Weighted cluster bounds for the Kondo–Heisenberg model on the tetragonal lattice at n = 1

Spin-½ electrons move on an infinite three-dimensional lattice. Each site i also has a localized spin ½, labelled i′. The bond vectors, in the lattice basis, are of two types:
  α (in the layers): (1,0,0), (0,1,0), with t = 1, J′ = 2
  β (between layers): (0,0,1), with t = 0.7, J′ = 0.98
Each site has six bonds.

  H = Σ_bonds [−t T_ij + J′ S_i′·S_j′] + Σ_sites J_K S_i·S_i′,

with T_ij = Σ_σ (c†_iσ c_jσ + h.c.) and S_i the spin at i. Here J_K = 4. There is n = 1 electron per site, and e is the ground-state energy per site. How well do clusters of 2 to 6 sites bound e from below?

Bounds are rounded outwards (lower ones down, upper ones up), and levels are rounded down unless marked “about”. Gaps and percentages come from the printed numbers.

Single bonds. Sharing each site's terms equally among its bonds writes H as a sum of two-site operators h.
  α, 2 per cell: h = −T_12 + 2 S_1′·S_2′ + (2/3)(S_1·S_1′ + S_2·S_2′). With N = 0 to 4 electrons the lowest levels are −1.5, −2/3 − (1/3)√31 ≥ −2.5226, −3.5499, −2/3 − (1/3)√31 ≥ −2.5226 and −1.5.
  β, 1 per cell: h = −0.7 T_12 + 0.98 S_1′·S_2′ + (2/3)(S_1·S_1′ + S_2·S_2′). The levels are −0.735, −1.4750, −2.2302, −1.4750 and −0.735.
The minima add, so e ≥ 2 × (−3.5499) − 2.2302 = −9.3300.

Upper bounds come from trial states. Uncorrelated sites, filled at random so as to minimize just the on-site terms, have energy −3. A Fermi sea among frozen local spins (hardly any net spin) gives e ≤ −3.4313. Separate rods holding 1/2 of the bonds, in matrix-product states of bond dimension 120, give e ≤ −3.6022. A gap is the distance from a lower bound to −3.6022, relative to the energy −3 + 3.6022 = 0.6022 gained over the uncorrelated sites.

Anderson's clusters. Averaging a ground state over the lattice's symmetries keeps its energy and gives equivalent terms equal means. So if a cluster operator h has the same total coefficient, for each type of term, as one cell of H, then e = ⟨h⟩, which is at least the lowest level λ of h over all sectors of particle number and Sᶻ. Particle–hole symmetry makes a chemical potential unnecessary. A cluster's means refer to the lowest state of h, or to a mixture if there are several. The table gives the lower bound on e when each total is shared equally, and when the shares are optimized. Sites are named by position, so 100 is the site at (1,0,0).
row | sites | shape | bonds | largest sector | equal weights | optimized | gap | seconds
(a) | 000 001 010 | path | 1α 1β | 56 | −8.3053 | −7.5195 | 650% | <0.1
(b) | 000 001 010 011 | 4-ring | 2α 2β | 346 | −7.3021 | −7.3021 | 614% | <0.1
(c) | 000 001 010 100 | star | 2α 1β | 346 | −6.5367 | −5.6987 | 348% | 0.2
(d) | 000 001 010 100 110 | 4-ring, one dangling site | 4α 1β | 2252 | −5.9360 | −5.5437 | 322% | 1
(e) | 001 010 011 021 111 | star | 3α 1β | 2252 | −5.9526 | −5.0615 | 242% | 1
(f) | 011 101 110 111 121 211 | star | 4α 1β | 15184 | −5.6863 | −4.7368 | 188% | 51
Optimized, (d) with 5 sites beats every equal-weight row. At equal size, optimized (c) beats (b) and (e) beats (d) despite having fewer bonds.

Number the sites as listed, from 1. Row (a) has bonds α 13, β 12. Its optimized weights round to
  h = −2 T_13 − 0.7 T_12 + 3.03 S_1·S_1′ − 0.02 S_2·S_2′ + 0.99 S_3·S_3′ + 4 S_1′·S_3′ + 0.98 S_1′·S_2′.
With 0, 1, 2, … electrons the lowest levels are about −3.05, −5.40, −7.519, −7.520, −7.519, −5.40, −3.05. The proved minimum gives e ≥ −7.5197. A separate certificate, not shown, has less rounded coefficients, and its own minimum over all particle numbers gives −7.5195.

Row (c) has bonds α 13 14, β 12. Its optimized weights round to
  h = −2(T_13 + T_14)/2 − 0.7 T_12 + 4 S_1·S_1′ + 4(S_1′·S_3′ + S_1′·S_4′)/2 + 0.98 S_1′·S_2′.
The levels are about −2.16, −4.60, −5.699, −5.699, −5.699, −5.699, −5.699, −4.60, −2.16. The proved minimum gives e ≥ −5.6987.

Row (d) has bonds α 13 14 35 45, β 12. Its optimized weights round to
  h = −1.54(T_13 + T_14)/2 − 0.46(T_35 + T_45)/2 − 0.7 T_12 + 3.23 S_1·S_1′ + 0.11 S_2·S_2′ + 0.23(S_3·S_3′ + S_4·S_4′)/2 + 0.43 S_5·S_5′ + 3.31(S_1′·S_3′ + S_1′·S_4′)/2 + 0.69(S_3′·S_5′ + S_4′·S_5′)/2 + 0.98 S_1′·S_2′.
The levels are about −2.14, −4.10, −5.11, −5.35, −5.507, −5.544, −5.507, −5.35, −5.11, −4.10, −2.14. The proved minimum gives e ≥ −5.5437.

Row (e) has bonds α 13 34 35, β 23. In its certificate, h is the sum over rows of the coefficient times the average of the operators.
operators | equal share | mean at equal shares (uncertified) | optimized coefficient, rounded
S_i·S_i′, total 4:
  S_1·S_1′, S_4·S_4′, S_5·S_5′ | 3/5 | −0.49 | 0
  S_2·S_2′ | 1/5 | −0.54 | 0
  S_3·S_3′ | 1/5 | −0.09 | 4
The terms that leave no choice add −2(T_13 + T_34 + T_35)/3 − 0.7 T_23 + 4(S_1′·S_3′ + S_3′·S_4′ + S_3′·S_5′)/3 + 0.98 S_2′·S_3′.
The levels are about −1.88, −4.26, −5.061, −5.061, −5.061, −5.061, −5.061, −5.061, −5.061, −4.26, −1.88. The proved minimum gives e ≥ −5.0615. Equal weights let ⟨S_3·S_3′⟩ exceed ⟨S_2·S_2′⟩ by 0.45, and the optimum brings both to about −0.29.

Reweighting (e) gains 0.8911, or 38% of its gap at equal weights.

The gap 1.4593 of (e) splits among the terms of H by the difference of their uncertified means:
term | coefficient per site | mean in the bound | in the best trial state | part of the gap
T_ij on α bonds | −2 | 0.83689 | 0.40215 | 0.8695
T_ij on β bonds | −0.7 | 0.87874 | 0.00000 | 0.6151
S_i·S_i′ | 4 | −0.28637 | −0.55780 | −1.0857
S_i′·S_j′ on α bonds | 4 | −0.33993 | −0.14170 | 0.7929
S_i′·S_j′ on β bonds | 0.98 | −0.27280 | 0.00000 | 0.2673
These approximate parts add up to 1.4591.

Result: −4.7368 ≤ e ≤ −3.6022, a gap of 188%. The lower bound comes from row (f), by a separate certificate that is not shown. The best mean-field energy found, −3.4313, is too high by 0.1709 to 1.3055.